Quantum bond vibrations in a C₁₆H₁₂²⁺ skeleton with one five-membered ring and two six-membered rings

In a Su–Schrieffer–Heeger model without Coulomb terms, 14 π electrons in all, each of spin ½, move on 16 carbon atoms, bonded along 1–2–3–4–5–6–7–8–9–10–5, 2–16–15–4, 6–14–13–12–11–7. The one-electron matrix h has −t on each of the 18 bonds, and each t is the coordinate of its own untruncated oscillator, with the potential (t − 1)²/κ and the quantum ω. In units of an unstrained bond's hopping, κ = 0.6 and ω = 0.1. Enclose the ground energy E, counted from the free oscillators' zero-point energy.

Bounds are rounded outwards (lower ones down, upper ones up), and both terms of a bond's energy are rounded so as to lower it. The tables' gaps come from the printed numbers.

At t = 1, det(x + h) = (x − 1)²(x + 1)(x¹³ + x¹² − 16x¹¹ − 16x¹⁰ + 95x⁹ + 93x⁸ − 260x⁷ − 240x⁶ + 330x⁵ + 268x⁴ − 169x³ − 101x² + 27x + 9). The occupied Hückel levels are −2.429, −2.128, −1.651, −1.418, −1.000, −1.000, −0.720, which before rounding give −20.689. A Lewis structure that doubles 1–2, 3–4, 5–10, 6–14, 7–11, 8–9, 12–13, at t = 1.6, gives E ≤ −7·2.6 = −18.2.

At any geometry the electrons' energy is at least −tr|X| − 2μ, with X = h − μ, and tr|X| ≤ tr(A + XA⁻¹X)/2 for every matrix A > 0. That is quadratic in the t's, so H lies above a set of softened harmonic oscillators. For μ = 0 and a diagonal A, each atom adds −A/2. A bond gains −ct², with c the mean of 1/A on its two atoms, and its ground energy is −c/(1 − κc) + (ω/2)(√(1 − κc) − 1).
A = 2.1, as in McClelland's bound, gives E ≥ −16·1.05 − 18(0.6667 + 0.0078) = −28.941. Better, take A = 1.5 on the one atom with one bond, 2 on the ten atoms with two bonds and 2.4 on the five atoms with three bonds:
one bond of type 1–3: c = 13/24, 1 − κc = 27/40, energy −0.8025 − 0.009
six bonds of type 2–2: c = 1/2, 1 − κc = 7/10, energy −0.7143 − 0.0082
eight bonds of type 2–3: c = 11/24, 1 − κc = 29/40, energy −0.6322 − 0.0075
three bonds of type 3–3: c = 5/12, 1 − κc = 3/4, energy −0.5556 − 0.0067
So E ≥ −(1·1.5 + 10·2 + 5·2.4)/2 − 1·0.8115 − 6·0.7225 − 8·0.6397 − 3·0.5623 = −28.701.

From above, relaxing the bonds to t = 1 + κp, with p the bond order, moves the levels to −3.22, −2.84, −2.26, −1.90, −1.39, −1.38, −1.07, at an elastic cost of 3.741. From the unrounded levels, that determinant gives E ≤ −24.399, and mixing in states with one phonon and one electron–hole pair gives E ≤ −24.463 (40 ms). The unrounded levels' HOMO–LUMO gap goes from 0.279 to 0.539. The tables give upper minus lower bound relative to the upper bound's gain over Hückel, here 3.774. The choice A = |X|, with μ at the Fermi level, makes the inequality exact at one geometry. At the relaxed one its diagonal is 1.40, 2.19, 1.58, 2.05, 2.08, 2.11, 2.16, 1.74, 1.88, 1.78, 1.79, 1.87, 1.85, 1.81, 1.77, 1.70. The first two rows are worked above, and the last bound is a separate certificate with a full matrix A.
A | E ≥ | gap
a number | −28.941 | 119%
by number of bonds | −28.701 | 112%
|X| with every t ≈ 1.34 | no bound: the oscillators are unstable | undefined
|X| at the relaxed geometry | no bound: the oscillators are unstable | undefined
optimized (40 ms) | −24.729 | 7.0%

The optimized A leaves frequencies of 0.39 to 0.84 times ω. Against the determinant it loses 0.330, 8.3% of that in the potential's minimum and 91.7% in zero-point energy, while the phonon admixture gains 0.064. Uncertified:
bonds | Hückel p | relaxed t | mean t in the lower bound
1–2 | 0.72 | 1.45 | 1.44
2–3 | 0.55 | 1.33 | 1.31
2–16 | 0.38 | 1.19 | 1.21
3–4 | 0.43 | 1.26 | 1.28
4–5 | 0.57 | 1.37 | 1.33
4–15 | 0.50 | 1.26 | 1.28
5–6 | 0.44 | 1.25 | 1.26
5–10 | 0.48 | 1.26 | 1.29
6–7 | 0.53 | 1.32 | 1.31
6–14 | 0.62 | 1.38 | 1.36
7–8 | 0.54 | 1.32 | 1.32
7–11 | 0.56 | 1.34 | 1.33
8–9 | 0.60 | 1.35 | 1.36
9–10 | 0.72 | 1.44 | 1.42
11–12 | 0.65 | 1.40 | 1.39
12–13 | 0.66 | 1.39 | 1.39
13–14 | 0.62 | 1.38 | 1.38
15–16 | 0.76 | 1.50 | 1.46

one change | range of relaxed t | E ≥, relaxed A | E ≥, optimized A | E ≤ | gap
ω = 0.03 | as above | unstable | −24.506 | −24.419 | 2.3%
ω = 0.3 | as above | unstable | −25.278 | −24.566 | 18%
ω = 0.5 | as above | unstable | −25.759 | −24.650 | 28%
ω = 1 | as above | unstable | −26.816 | −24.810 | 49%
κ = 0.1 | 1.04 to 1.08 | −21.374 | −21.372 | −21.317 | 8.8%
κ = 0.2 | 1.07 to 1.16 | −22.056 | −22.049 | −21.945 | 8.3%
κ = 0.3 | 1.10 to 1.24 | −22.735 | −22.722 | −22.574 | 7.9%
κ = 1.2 | 1.32 to 2.07 | unstable | −28.757 | −28.264 | 6.5%
κ = 1.5 | 1.37 to 2.36 | unstable | −30.805 | −30.178 | 6.6%